Nine strictly correlated electrons in a dome-shaped dot with a dome-shaped core

In the continuous plane, nine electrons have a density ρ that is the sum of a part ∝ (1 − r²/4)² for r < 2, holding 4, and a part ∝ √(1 − r²/16) for r < 4, holding 5. Pairs at distance d repel with w = 1/d. V is the least mean repulsion of any plan, a joint distribution of the 9 positions with density ρ.

Bounds on V are rounded outwards (lower ones down, upper ones up), and percentages come from the printed numbers unless stated otherwise.

A first bound uses only ∫r²ρ = 4·1 + 5·6.4 = 36. As Σ_{i<j} d² = 9Σ|r_i|² − |Σr_i|², the mean d² of the 36 pairs is at most (1/4)·36 = 9, and since w is falling and convex in d², V is at least 36 times w at that d²: V ≥ 12.0.

Upper bounds. The mean number N(r) within r is 1, 2, … at r = 0.555, 0.818, 1.05, 1.30, 1.61, 2.15, 2.70, 3.24. Cut ρ into 1800 thin annuli of equal weight, deal them into 200 equally likely configurations, optimize each one's angles and rotate it at random. Placing electrons at N(r) = t, 1 + t, 2 + t, … for 0 < t < 1 gives V ≤ 16.6120, the zigzag t, 2 − t, 2 + t, 4 − t, 4 + t, … gives 16.5328, and annealing the deal gives 16.5111 (5 s).

Lower bounds. Suppose w ≥ g = u(r) + u(r′) + Σ_{l≤L} K_l(r, r′) cos lθ at all radii and mutual angles θ, where each kernel K_l is positive semidefinite. Summed over all pairs and self-pairs, its term is a sum of squared multipole moments, which average at least those of ρ (zero for l > 0). So V ≥ 8∫ρu + ½∬ρρK₀ − ½Σ∫ρK_l(r, r). A semidefinite program finds g in 18 radial splines, and interval arithmetic checks it everywhere, lowering it slightly where needed. Gaps to the best plan are relative to its repulsion:
L | unknowns | V ≥ | gap | time | g at r = r′ = 1.4
0 | 171 | 12.7296 | 23% | 5 s | 0.357
1 | 342 | 15.5947 | 5.6% | 6 s | 0.499 + 0.189 cos θ
2 | 513 | 16.3212 | 1.2% | 8 s | 0.575 + 0.292 cos θ + 0.075 cos 2θ
3 | 684 | 16.4830 | 0.17% | 9 s | 0.613 + 0.349 cos θ + 0.112 cos 2θ + 0.028 cos 3θ
4 | 855 | 16.4907 | 0.12% | 10 s | 0.621 + 0.361 cos θ + 0.122 cos 2θ + 0.035 cos 3θ + 0.005 cos 4θ
6 | 1197 | 16.4925 | 0.11% | 13 s | 0.621 + 0.362 cos θ + 0.122 cos 2θ + 0.036 cos 3θ + 0.005 cos 4θ
Terms of g under 0.0005 in size are left out.

So 16.4925 ≤ V ≤ 16.5111. What follows is uncertified. In the best plan, multipole fluctuations account for 4% of the unrounded gap (l = 0), 6% (l = 1), 9% (l = 2), 16% (l = 3) and 4% (l = 4). The rest is any other l, w − g on the plan's pairs, and discretization.

The bound's derivative approximates the Kantorovich potential v = δV/δρ; a trap −v would balance the repulsion. The last three columns are averages over the best plan, for an electron at r and for the count within r:
r | N(r) | ρ | v − v(3.8) | r² × outward force | distance to nearest neighbour | count's variance
0.24 | 0.20 | 1.1 | 4.05 | 0.04 | 1.1 | 0.16
0.42 | 0.59 | 1.0 | 3.89 | 0.20 | 1.1 | 0.24
0.68 | 1.45 | 0.89 | 3.54 | 0.73 | 1.0 | 0.31
0.9 | 2.35 | 0.75 | 3.17 | 1.38 | 1.1 | 0.57
1.1 | 3.20 | 0.61 | 2.82 | 2.12 | 1.1 | 0.19
1.3 | 4.00 | 0.46 | 2.48 | 2.85 | 1.2 | 0.45
1.6 | 4.96 | 0.26 | 2.00 | 3.89 | 1.4 | 0.16
2 | 5.75 | 0.13 | 1.45 | 4.96 | 1.6 | 0.19
2.5 | 6.62 | 0.12 | 0.909 | 5.93 | 1.9 | 0.32
3 | 7.55 | 0.099 | 0.492 | 6.57 | 2.3 | 0.35
3.5 | 8.43 | 0.072 | 0.166 | 7.02 | 2.6 | 0.25
3.8 | 8.85 | 0.047 | 0 | 7.22 | 2.9 | 0.13

How closely the rounded series for g follow w at r = r′ = 1.4 (rounded and not yet lowered, they can slightly exceed it):
θ | w | L = 1 | L = 2 | L = 4 | L = 6
15° | 2.736 | 0.682 | 0.922 | 1.103 | 1.104
30° | 1.380 | 0.663 | 0.865 | 0.992 | 0.993
45° | 0.933 | 0.633 | 0.781 | 0.847 | 0.847
60° | 0.714 | 0.594 | 0.684 | 0.703 | 0.703
75° | 0.587 | 0.548 | 0.586 | 0.587 | 0.586
90° | 0.505 | 0.499 | 0.500 | 0.504 | 0.504
105° | 0.450 | 0.450 | 0.434 | 0.449 | 0.450
120° | 0.412 | 0.405 | 0.392 | 0.412 | 0.413
150° | 0.370 | 0.335 | 0.360 | 0.367 | 0.366
180° | 0.357 | 0.310 | 0.358 | 0.352 | 0.350

Each program's dual is a relaxed pair distribution. In any plan 9 + 2⟨Σ_{i<j} cos lθ⟩ is a mean square, but these distributions need to keep it nonnegative only for l ≤ L:
l | L = 1 | L = 2 | L = 4 | L = 6 | plan
1 | 0.3 | 0.1 | 0.2 | 0.2 | 0.1
2 | −57 | 1.8 | 0.3 | 0.3 | 0.2
3 | 31 | −45 | 5 | 5 | 4
4 | 63 | 38 | 3 | 2.4 | 2.6
5 | −21 | 6 | 12 | 13 | 4
6 | −27 | 39 | 20 | 27 | 29

Some of the plan's configurations, as radii and angles from the outermost, with their repulsion before rounding:
3.7 at 0°, 3.3 at 179°, 2.7 at 269°, 1.6 at 92°, 1.2 at 27°, 1.1 at 156°, 1.0 at 312°, 0.96 at 232°, 0.17 at 75°: repulsion 16.3
3.7 at 0°, 3.1 at 158°, 2.3 at 80°, 2.0 at 256°, 1.3 at 319°, 1.2 at 196°, 0.93 at 31°, 0.80 at 119°, 0.30 at 271°: repulsion 16.4
3.6 at 0°, 2.9 at 146°, 2.2 at 248°, 2.0 at 74°, 1.4 at 311°, 1.2 at 190°, 0.88 at 20°, 0.70 at 115°, 0.39 at 263°: repulsion 16.5
3.6 at 0°, 2.8 at 136°, 2.4 at 241°, 1.8 at 68°, 1.5 at 304°, 1.2 at 185°, 0.85 at 10°, 0.61 at 111°, 0.46 at 257°: repulsion 16.6
3.9 at 0°, 2.5 at 129°, 2.5 at 231°, 1.7 at 62°, 1.7 at 298°, 1.2 at 180°, 0.91 at 0°, 0.53 at 103°, 0.52 at 257°: repulsion 16.6